Contact wells on a line

(a) A particle on the line has H = −d²/dx² − Σgᵢδ(x − xᵢ) (ħ²/2m = 1), with g = (2, 3/2, −3, 3/2) at the points 0, 1, 3, 4. Enclose the lowest energy E₀.
(b) As in (a), with g = (2, 2, −3, 3/2).
(c) As in (a), with g = (2, 3, −3, 3/2).

Bounds are rounded outwards (lower ones down, upper ones up). Gaps and percentages come from the rounded numbers as printed.

(a) At fixed values v on the wells, the least ∫(ψ′² + κ²ψ²) is κv·Mv. A stretch of length L adds coth κL to M's diagonal at both ends and −1/sinh κL between them, and a half-line adds 1. So E₀ ≥ −κ² exactly when κM − diag g ≥ 0, and as no off-diagonal entry is positive it is enough that κ(Mv)ᵢ ≥ gᵢvᵢ for one positive v. Rational e^κ makes M rational.

κ = ln 4 gives (coth, 1/sinh) = (17/15, 8/15) for L = 1 and (257/255, 32/255) for L = 2. With v = (1, 1, 1, 1),
  (8/5) ln 4 ≥ 2, as (Mv)₁ = 32/15 − 8/15 = 8/5
  (126/85) ln 4 ≥ 3/2, as (Mv)₂ = −8/15 + 182/85 − 32/255 = 126/85
  (126/85) ln 4 ≥ −3, as (Mv)₃ = −32/255 + 182/85 − 8/15 = 126/85
  (8/5) ln 4 ≥ 3/2, as (Mv)₄ = −8/15 + 32/15 = 8/5
so E₀ ≥ −ln²4 > −1.922.

κ = ln(10/3) gives (coth, 1/sinh) = (109/91, 60/91) for L = 1 and (10081/9919, 1800/9919) for L = 2. With v = (4, 3, 1, 1),
  (620/91) ln(10/3) ≥ 8, as (Mv)₁ = 800/91 − 180/91 = 620/91
  (5418/1417) ln(10/3) ≥ 9/2, as (Mv)₂ = −240/91 + 65886/9919 − 1800/9919 = 5418/1417
  (10022/9919) ln(10/3) ≥ −3, as (Mv)₃ = −5400/9919 + 21962/9919 − 60/91 = 10022/9919
  (20/13) ln(10/3) ≥ 3/2, as (Mv)₄ = −60/91 + 200/91 = 20/13
so E₀ ≥ −ln²(10/3) > −1.450.

κ = ln 3 gives (coth, 1/sinh) = (5/4, 3/4) for L = 1 and (41/40, 9/40) for L = 2. Then v = (1, 1, 0, 0) has Mv = (3/2, 61/40, −9/40, 0), and κv·Mv = (3/2 + 61/40) ln 3 < 2 + 3/2 = Σgv². So E₀ ≤ −ln²3 < −1.206.

So −1.450 ≤ E₀ ≤ −1.206, a gap of 18% of |E₀|. Numerically (uncertified) E₀ ≈ −1.3667. On the same scale the lower bounds −1.922 and −1.450 miss it by 41% and 6.1%, and the upper by 12%.

(b) κ = ln(11/3) gives (coth, 1/sinh) = (65/56, 33/56) for L = 1 and (7361/7280, 1089/7280) for L = 2. With v = (4, 4, 1, 1),
  (44/7) ln(11/3) ≥ 8, as (Mv)₁ = 121/14 − 33/14 = 44/7
  (8999/1456) ln(11/3) ≥ 8, as (Mv)₂ = −33/14 + 15811/1820 − 1089/7280 = 8999/1456
  (1433/1456) ln(11/3) ≥ −3, as (Mv)₃ = −1089/1820 + 15811/7280 − 33/56 = 1433/1456
  (11/7) ln(11/3) ≥ 3/2, as (Mv)₄ = −33/56 + 121/56 = 11/7
so E₀ ≥ −ln²(11/3) > −1.689.

κ = ln(7/2) gives (coth, 1/sinh) = (53/45, 28/45) for L = 1 and (2417/2385, 392/2385) for L = 2. Then v = (1, 1, 0, 0) has Mv = (14/9, 3742/2385, −392/2385, 0), and κv·Mv = (14/9 + 3742/2385) ln(7/2) < 2 + 2 = Σgv². So E₀ ≤ −ln²(7/2) < −1.569.

So −1.689 ≤ E₀ ≤ −1.569, a gap of 7.4% of |E₀|. Numerically (uncertified) E₀ ≈ −1.6293. On the same scale the lower bound misses it by 3.7%, and the upper by 3.7%.

(c) κ = ln 7 gives (coth, 1/sinh) = (25/24, 7/24) for L = 1 and (1201/1200, 49/1200) for L = 2. With v = (1, 1, 1, 1),
  (7/4) ln 7 ≥ 2, as (Mv)₁ = 49/24 − 7/24 = 7/4
  (171/100) ln 7 ≥ 3, as (Mv)₂ = −7/24 + 817/400 − 49/1200 = 171/100
  (171/100) ln 7 ≥ −3, as (Mv)₃ = −49/1200 + 817/400 − 7/24 = 171/100
  (7/4) ln 7 ≥ 3/2, as (Mv)₄ = −7/24 + 49/24 = 7/4
so E₀ ≥ −ln²7 > −3.787.

κ = ln 5 gives (coth, 1/sinh) = (13/12, 5/12) for L = 1 and (313/312, 25/312) for L = 2. With v = (11, 21, 1, 1),
  (85/6) ln 5 ≥ 22, as (Mv)₁ = 275/12 − 35/4 = 85/6
  (509/13) ln 5 ≥ 63, as (Mv)₂ = −55/12 + 4557/104 − 25/312 = 509/13
  −(1/78) ln 5 ≥ −3, as (Mv)₃ = −175/104 + 217/104 − 5/12 = −1/78
  (5/3) ln 5 ≥ 3/2, as (Mv)₄ = −5/12 + 25/12 = 5/3
so E₀ ≥ −ln²5 > −2.591.

κ = ln(9/2) gives (coth, 1/sinh) = (85/77, 36/77) for L = 1 and (6577/6545, 648/6545) for L = 2. Then v = (1, 1, 0, 0) has Mv = (18/11, 10742/6545, −648/6545, 0), and κv·Mv = (18/11 + 10742/6545) ln(9/2) < 2 + 3 = Σgv². So E₀ ≤ −ln²(9/2) < −2.262.

So −2.591 ≤ E₀ ≤ −2.262, a gap of 13% of |E₀|. Numerically (uncertified) E₀ ≈ −2.5613. On the same scale the lower bounds −3.787 and −2.591 miss it by 48% and 1.2%, and the upper by 12%.